Barta's bound for the XXZ model on a 12-site fragment of the body-centred cubic lattice

For 12 spins 1/2, H = Σ (SᵢˣSⱼˣ + SᵢʸSⱼʸ + 0.5 SᵢᶻSⱼᶻ) over 19 bonds: 1–3, 2–4, 2–5, 3–4, 3–5, 3–6, 4–7, 4–8, 4–9, 5–7, 5–9, 6–8, 6–9, 7–10, 7–11, 8–11, 8–12, 9–11, 9–12. Bound the lowest energy E with total Sᶻ = 0, and the step from E to the lowest energy with Sᶻ = 1.

Bounds are rounded outwards (lower ones down, upper ones up) unless marked “about”, and the stars' minima are rounded down. Errors and the step's range come from the printed bounds.

Rotating the sublattice {2,3,7,8,9} by π about z (Marshall) makes every exchange element −1/2, so E ≥ min Hψ/ψ for any ψ > 0 on the 924 configurations with 6 spins down. If a counts antiparallel bonds, ψ = 1 has Hψ/ψ = 2.375 − 0.75a. As a is at most 18 and averages 19×2×6×6/(12×11) = 114/11, −11.125 ≤ E ≤ −5.397.

Take ψ = tᵃ with t = 1.19. Exchanging an antiparallel bond's spins adds −½t^(the change in a) to the diagonal energy. The worst configuration at each a:
a | configurations | down spins of the worst | Hψ/ψ
18 | 4 | {1,2,3,7,8,9} | −2.125 − ½(2t⁻³ + 3t⁻⁴ + 6t⁻⁵ + 3t⁻⁶ + 3t⁻⁷ + t⁻⁸) ≥ −5.820
17 | 2 | {1,4,5,6,10,11} | −1.875 − ½(4t⁻³ + 3t⁻⁴ + 5t⁻⁵ + 3t⁻⁶ + 2t⁻⁷) ≥ −5.682
16 | 4 | {2,3,6,7,8,9} | −1.625 − ½(t⁻¹ + t⁻² + 3t⁻³ + 3t⁻⁴ + 5t⁻⁵ + 2t⁻⁶ + t⁻⁷) ≥ −5.585
15 | 12 | {1,2,6,7,8,9} | −1.375 − ½(t³ + t + 2t⁻² + 6t⁻³ + 3t⁻⁴ + 2t⁻⁵) ≥ −6.467
14 | 28 | {1,4,5,8,9,10} | −1.125 − ½(2 + 8t⁻¹ + 4t⁻²) ≥ −6.899
13 | 64 | {1,4,5,7,8,9} | −0.875 − ½(3t + 3 + 4t⁻¹ + 2t⁻² + t⁻³) ≥ −6.844
12 | 98 | {1,2,4,8,9,10} | −0.625 − ½(2t³ + t² + 2t + 3t⁻¹ + 3t⁻² + t⁻³) ≥ −6.825
11 | 176 | {1,2,6,9,10,11} | −0.375 − ½(t² + 9t + 1) ≥ −6.939
10 | 234 | {1,5,6,7,9,11} | −0.125 − ½(t⁴ + 3t³ + t² + 2t + 1 + 2t⁻¹) ≥ −6.894
9 | 182 | {2,3,4,6,8,10} | 0.125 − ½(2t⁴ + 2t³ + 3t² + 2t) ≥ −6.880
8 | 78 | {1,3,5,6,9,11} | 0.375 − ½(t⁵ + t⁴ + 2t³ + 2t² + 2t) ≥ −6.113
7 | 36 | {1,2,3,4,6,8} | 0.625 − ½(t⁵ + 3t⁴ + t³ + 2t²) ≥ −5.835
6 | 6 | {1…5,7} | 0.875 − ½(3t⁵ + t⁴ + t³ + t) ≥ −5.145
So E ≥ −6.939. Raising t worsens the row a = 11, and lowering it a = 14. Numerically, those values of a hold 19% and 9.3% of the true state's weight.

For comparison, a star of d bonds with Sᶻ = m has its lowest level at −Δ/4 − ½√((d+1)²/4 + (Δ² − 1)m²) if |m| ≤ (d − 1)/2, where Δ = 0.5 is the zz coupling. Its polarized states, at Δd/4, lie higher. H is the sum of the stars of 2, 4 and 5 bonds around {2,3,7,8,9}, with the minima −0.125 − ½√(1.5² − 0.75×0.5²), −0.125 − ½√(2.5² − 0.75×0.5²) and −0.125 − 6/4, so E ≥ −0.844 − 3×1.357 − 1.625 = −6.54.

The eigenvector certifies −6.02425 ≤ E ≤ −6.02424. Barta's and Rayleigh's bounds, each optimized, with parameters counted after symmetry and errors relative to that upper end:
  tᵃ (1 parameter): −6.918 (15%) and −5.918 (1.8%)
  a factor per bond (13 parameters): −6.415 (6.5%) and −5.988 (0.60%)
  + pairs at distance 2 (29 parameters, 0.1 s): −6.232 (3.4%) and −6.0159 (0.14%)
  + all pairs (33 parameters): −6.218 (3.2%) and −6.0174 (0.11%)
Rayleigh's best t is about 1.190, and at its unrounded value Barta's bound is about −6.94.

With 5 spins down, such functions give [−6.105, −5.878]. So by them alone the step lies between −6.105 + 6.0174 = −0.0876 and −5.878 + 6.218 = 0.34, which doesn't even show its sign. That sector's eigenvector certifies [−5.89037, −5.89036], and the two eigenvectors narrow the difference to [0.13387, 0.13389].